The mixture A₂B₂C₂ in a one-dimensional trap, with contact forces

Two bosons A of mass 2, two bosons B of mass 3 and two bosons C of mass 1 move in ℝ, each with p²/2m + ½mx² (ħ = ω = 1). A pair at distance r has V = δ(r) for AA, V = −4δ(r) for AB, V = −2δ(r) for AC, V = 0 for BB, V = −4δ(r) for BC and V = δ(r) for CC. E is the ground-state energy.

Bounds, including those on the pairs' levels, are rounded outwards (lower ones down, upper ones up). The gap and percentages come from the printed numbers.

The total mass is 4 + 6 + 2 = 12. Post's identity makes H − 1/2 a sum of pair terms ½wp² + ½kr² + V, with k = mm′/12 and w = (m + m′)²/(12mm′). For gδ(r) the lowest level is η√(wk), where 2Γ(¾ − η/2)/Γ(¼ − η/2) = −γ and γ = g/(w³k)^¼.
pair | number | k | w | √(wk) | γ | η | level ≥
AA | 1 | 1/3 | 1/3 | 0.3333 | 3.000 | 1.1888 | 0.3962
AB | 4 | 1/2 | 25/72 | 0.416667 | −10.5162731 | −55.293740 | −23.0391
AC | 4 | 1/6 | 3/8 | 0.2500 | −6.53197 | −21.3275 | −5.3319
BB | 1 | 3/4 | 1/3 | 0.5000 | 0 | 0.5000 | 0.2500
BC | 4 | 1/4 | 4/9 | 0.333333 | −10.39230485 | −53.997686 | −17.9993
CC | 1 | 1/12 | 1/3 | 0.1667 | 4.243 | 1.2651 | 0.2108
So E ≥ 0.5 + 0.3962 − 4 × 23.0391 − 4 × 5.3319 + 0.2500 − 4 × 17.9993 + 0.2108 = −184.1242.

The internal kinetic energy of A₂, B₂ and C₂ can be reshared, since any normalized mix of pᵢ − P/N, pⱼ − P′/N′ and two species' relative momentum is conjugate to r, with P and P′ their total momenta. A share s from N bosons of total mass M gives like pairs w = 4s/M, and n unlike pairs √w = Σ√(s(N − 1)²/Mn) + √((M + M′)²/12MM′n). A gives 0.001 (was 1/3) to AA, 0.848 (was 1/2) to AB and 0.151 (was 1/6) to AC; B gives 0.645 (was 1/3) to AB, 0.001 (was 1/2) to BB and 0.354 (was 1/6) to BC; C gives 0.246 (was 1/3) to AC, 0.753 (was 1/2) to BC and 0.001 (was 1/6) to CC (0.39 s to optimize).
pair | w, rounded down | √(wk) | γ | η | level ≥
AA | 0.001 × 1 ≥ 0.0010000 | 0.018257 | 234.0 | 1.49519 | 0.0272
AB | [√(0.848 × 1/16) + √(0.645 × 1/24) + √(25/288)]² ≥ 0.47441 | 0.487037 | −8.3215095 | −34.620151 | −16.8613
AC | [√(0.151 × 1/16) + √(0.246 × 1/8) + √(3/32)]² ≥ 0.33488 | 0.23625 | −7.110512 | −25.27475 | −5.9712
BB | 0.001 × 2/3 ≥ 0.00066666 | 0.02236 | 0 | 0.5000 | 0.0111
BC | [√(0.354 × 1/24) + √(0.753 × 1/8) + √(1/9)]² ≥ 0.58000 | 0.3807887 | −8.51145866 | −36.2190145 | −13.7918
CC | 0.001 × 2 ≥ 0.0020000 | 0.01291 | 196.8 | 1.4943 | 0.0192
Now E ≥ 0.5 + 0.0272 − 4 × 16.8613 − 4 × 5.9712 + 0.0111 − 4 × 13.7918 + 0.0192 = −145.9397.

From above take exp(−½Σar²), with a = 7.5 for AA, 41 for AB, 11 for AC, 25 for BB, 21 for BC and 1.5 for CC. A pair has ⟨r²⟩ = (1/2)R and ⟨δ⟩ = 1/√(πR), where R is its resistance in a network of conductances a. Modes within A have stiffness 2 × 7.5 + 2 × 41 + 2 × 11 = 119, within B have stiffness 2 × 41 + 2 × 25 + 2 × 21 = 174 and within C have stiffness 2 × 11 + 2 × 21 + 2 × 1.5 = 67. Energies are rounded up.
pair | R | (1/4)a(1/m + 1/m′) | (1/4)kR | ⟨V⟩ | all such pairs
AA | 2/119 ≈ 0.016807 | 1.8750 | 0.0015 | 4.3520 | 6.2285
AB | (1/2)/119 + (1/2)/174 + 1/192.875 ≈ 0.0122599 | 8.5417 | 0.0016 | −20.3817 | −47.3536
AC | (1/2)/119 + (1/2)/67 + 1/99.5484 ≈ 0.0217097 | 4.1250 | 0.0010 | −7.6582 | −14.1288
BB | 2/174 ≈ 0.01149 | 4.1667 | 0.0022 | 0 | 4.1689
BC | (1/2)/174 + (1/2)/67 + 1/118.692 ≈ 0.0187614 | 7.0000 | 0.0012 | −16.4760 | −37.8992
CC | 2/67 ≈ 0.029851 | 0.7500 | 0.0007 | 3.2655 | 4.0162
With the centre of mass, E ≤ −84.4680.

So −145.9397 ≤ E ≤ −84.4680. The gap 61.4717 is 33% of the trial state's Σ|⟨V⟩| = 186, and resharing closed 38% of Post's. Gaussians of the unrounded widths overshoot the reshared levels by totals of 4.3412 for AA, 24.6207 for AB, 8.6813 for AC, 0.0056 for BB, 20.1825 for BC and 3.2638 for CC, leaving 0.3766 for the trial state's extra kinetic energy and rounding. Attraction wins, as E is below the free 3. Without the trap this state has internal energy −84.987 or less, so some of the atoms bind by themselves.

Changing only AB gives:
V for AB | A's share to AB | Post | reshared | upper
4δ(r) | 0.007 | −89.640 | −57.720 | −13.898
−2δ(r) | 0.589 | −114.993 | −89.837 | −50.220
−8δ(r) | 0.972 | −460.607 | −330.219 | −193.790